The best order of 5 unequal ions in a linear harmonic trap

5 classical particles move on the x axis: 1 of kind A (charge q = 1, trap energy 0.5x²), 2 of kind B (charge q = 1, trap energy 1.5x²), 1 of kind C (charge q = 1, trap energy 2x²) and 1 of kind D (charge q = 4, trap energy 1.5x²). A pair at distance r adds qq′/r. Find the order in the ground state, and enclose its energy E₀.

Bounds, including the cost of other orders, are rounded outwards (lower ones down, upper ones up), and the closest rival's energy down and its slack up. Percentages come from the printed bounds.

Clusters first. Write each trap energy as kx²/2. The k total 14, so Lagrange's identity bounds the trap energy below by Σ_pairs kk′r²/28, and each pair can be minimized alone.
pair | number | energy | best r | minimum
AB | 2 | (3/28)r² + 1/r | 1.671 | 0.8976
AC | 1 | (1/7)r² + 1/r | 1.518 | 0.9880
AD | 1 | (3/28)r² + 4/r | 2.653 | 2.2618
BB | 1 | (9/28)r² + 1/r | 1.159 | 1.2946
BC | 2 | (3/7)r² + 1/r | 1.053 | 1.4249
BD | 2 | (9/28)r² + 4/r | 1.839 | 3.2621
CD | 1 | (3/7)r² + 4/r | 1.671 | 3.5905
So E₀ ≥ 19.30. The sum of a triple's three such pair energies has the minimum (certified as below) ABB 3.273 (×1), ACB 3.436 (×2), ABD 6.525 (×2), ACD 6.886 (×1), BCB 4.488 (×1), BBD 8.276 (×1), BCD 8.585 (×2). Each pair lies in 3 triples, and dividing the total by 3 gives E₀ ≥ 20.00. The 5 clusters of 4, divided by 3, give 20.70.

In a fixed order each pair energy is convex in x′ − x, so it lies above its tangent at trial positions, a constant force qq′/r². The particles then decouple. With G the net force on one from the others, minimizing kx²/2 − Gx gives E ≥ E_trial − Σ (kx − G)²/(2k) for that whole order. Take ABCBD at −1.908, −0.911, −0.272, 0.333, 1.577. For each later particle, a row gives the distance, the pair energy and the force on that particle.
A₁ | 0.997, 1.003009, 1.00603 | 1.636, 0.6112469, 0.37362 | 2.241, 0.4462294, 0.19912 | 3.485, 1.1477762, 0.32935
B₂ | 0.639, 1.5649452, 2.44905 | 1.244, 0.8038585, 0.64619 | 2.488, 1.607717, 0.64619
C₃ | 0.605, 1.6528926, 2.73205 | 1.849, 2.1633315, 1.17
B₄ | 1.244, 3.2154341, 2.58475
particle | G | kx | slack
A₁ | −1.90812 | −1.908 | 7.2×10⁻⁹
B₂ | −2.7354 | −2.733 | 9.6×10⁻⁷
C₃ | −1.07938 | −1.088 | 9.3×10⁻⁶
B₄ | 0.99261 | 0.999 | 6.8×10⁻⁶
D₅ | 4.73029 | 4.731 | 8.4×10⁻⁸
The rows' pair energies sum to 3.2082615 + 3.9765207 + 3.8162241 + 3.2154341, and the trap adds 7.1098085. The minimum for ABCBD is therefore in [21.326231, 21.326249].

trial for ABCBD | lower | upper | gap/E₀
equal spacing 0.9 from −2, matched to the equilibrium | 15.9 | 22.6 | 31%
equilibrium rounded to 0.1 | 21.23 | 21.35 | 0.56%
equilibrium rounded to 0.01 | 21.3248 | 21.3265 | 0.0080%
equilibrium rounded to 0.001 | 21.326231 | 21.326249 | 8.4×10⁻⁵%
Measured from the final upper bound, the cluster bounds leave 9.5%, 6.2% and 2.9%.

The closest rival, ABBCD, taken at −1.938, −0.948, −0.322, 0.28, 1.543, has the unbalanced forces 0.0014, 0.0047, −0.0086, −0.0018, 0.0033, so it can't go below its energy less its slack, 21.32896 − 0.00002 = 21.32894. Certifying all 30 orders (up to reflection) at their equilibria, in interval arithmetic, took 0.05 s. The table has the lowest 14 and the highest two.
rank | order | spacings | E, at least
1 | ABCBD | 1.00, 0.64, 0.60, 1.24 | 21.326246
2 | ABBCD | 0.99, 0.63, 0.60, 1.26 | 21.32896
3 | ACBBD | 1.03, 0.59, 0.60, 1.24 | 21.670
4 | BACBD | 0.59, 0.64, 0.60, 1.24 | 23.17
5 | BABCD | 0.58, 0.63, 0.59, 1.26 | 23.21
6 | ADCBB | 1.37, 1.10, 0.60, 0.65 | 23.36
7 | BBCAD | 0.64, 0.58, 0.63, 1.17 | 23.48
8 | ADBCB | 1.37, 1.09, 0.58, 0.67 | 23.53
9 | BCBAD | 0.66, 0.56, 0.62, 1.17 | 23.66
10 | BBACD | 0.62, 0.55, 0.58, 1.25 | 23.81
11 | BCABD | 0.65, 0.54, 0.58, 1.22 | 23.96
12 | ADBBC | 1.36, 1.09, 0.58, 0.59 | 24.07
13 | CABBD | 0.53, 0.59, 0.59, 1.23 | 24.07
14 | CBBAD | 0.58, 0.56, 0.62, 1.16 | 24.20
29 | BBADC | 0.60, 0.54, 0.96, 0.87 | 28.55
30 | BBDAC | 0.63, 0.92, 0.95, 0.51 | 28.68
The first equilibrium's energy is at most 21.326247. So 21.326246 ≤ E₀ ≤ 21.326247, and the ground state is ABCBD. Any inequivalent order costs at least 0.0027 more, about 0.013% of E₀.